The lowest D level of three bosons on a centre of charge 5, from its neighbours in Z

Three identical spinless bosons of unit mass and charge −1 move around a fixed charge Z = 5. In the continuum and in atomic units, H = Σᵢ(pᵢ²/2 − 5/rᵢ) + Σᵢ<ⱼ 1/rᵢⱼ. The sector D has L = 2 and even parity, with multiplets at E₁ ≤ E₂ ≤ …. Separate calculations give lower bounds on E₁ for two other values of the attracting charge Z, and for each a trial state with kinetic energy at most T, ⟨Σ1/rᵢ⟩ at least A and repulsion at most B:
Z | E₁ ≥ | T | A | B
4 | −13.87822 | 13.87795 | 7.59782 | 2.63542
6 | −33.29563 | 33.29538 | 11.81965 | 4.32718
What do these prove about E₁ at Z = 5, with no new integrals?

Bounds are rounded outwards (lower ones down, upper ones up), with square roots rounded up and E₁/Z² down. Gaps come from the printed bounds.

E₁ is a minimum over states, so each row gives an upper bound T − 5A + B. Shrinking all lengths by s makes that s²T − s(5A − B), whose least value is −(5A − B)²/(4T).
From Z = 4: 5A − B = 35.35368, so E₁ ≤ −21.47573 as it stands, and E₁ ≤ −22.51562 at s ≈ 1.2737.
From Z = 6: 5A − B = 54.77107, so E₁ ≤ −21.47569 as it stands, and E₁ ≤ −22.52467 at s ≈ 0.8225.

Without repulsion the sector begins with 1s²3d at −26.38889, so E₁ ≥ −(19/18)Z² ≥ −26.38889. Gaps below are measured from −22.52467, relative to the 3.86422 between these two.

1. In lengths 1/Z, H/Z² has a unit attracting charge and a positive repulsion of strength 1/Z. So E₁/Z² can only rise as Z falls, and E₁ ≥ (5/6)² × (−33.29563) ≥ −23.12197, a gap of 15%.
2. A minimum of linear functions of Z is concave, and lies above its chords. As 5 = (1/2)·4 + (1/2)·6, E₁ ≥ (1/2)(−13.87822) + (1/2)(−33.29563) ≥ −23.58693, a gap of 27%. Even −(19/18)Z² alone would lose (19/18) × 1 × 1 = 1.06 to this chord, against the 1.06 lost here.
3. Likewise E₁/Z² is concave in 1/Z. As 1/5 = (2/5)/4 + (3/5)/6, E₁ ≥ 25[(2/5)(−0.86738875) + (3/5)(−0.92487862)] ≥ −22.54707, a gap of 0.58%.
4. By the dilation above, √(−E₁) is a maximum of the linear functions (ZA − B)/(2√T), so it's convex in Z. Then √(−E₁) ≤ (1/2) × 3.7253484 + (1/2) × 5.7702366, and E₁ ≥ −22.54154, a gap of 0.44%.
5. Its slope never exceeds the limit √(19/18), so Z = 4 alone gives √(−E₁) ≤ 3.7253484 + 1 × 1.0274024, and E₁ ≥ −22.58865, a gap of 1.7%.

Thus −22.54154 ≤ E₁ ≤ −22.52467, by step 4. Uncertified, an interpolation of separate variational energies at Z = 4, 6, 10 and 18 gives E₁ ≈ −22.53121, and step 4 with those energies as inputs gives −22.54126. So of the gap of 0.01687, about 0.00654 is in the borrowed trial state, 0.01005 in the chord and 0.00028 in the given lower bounds.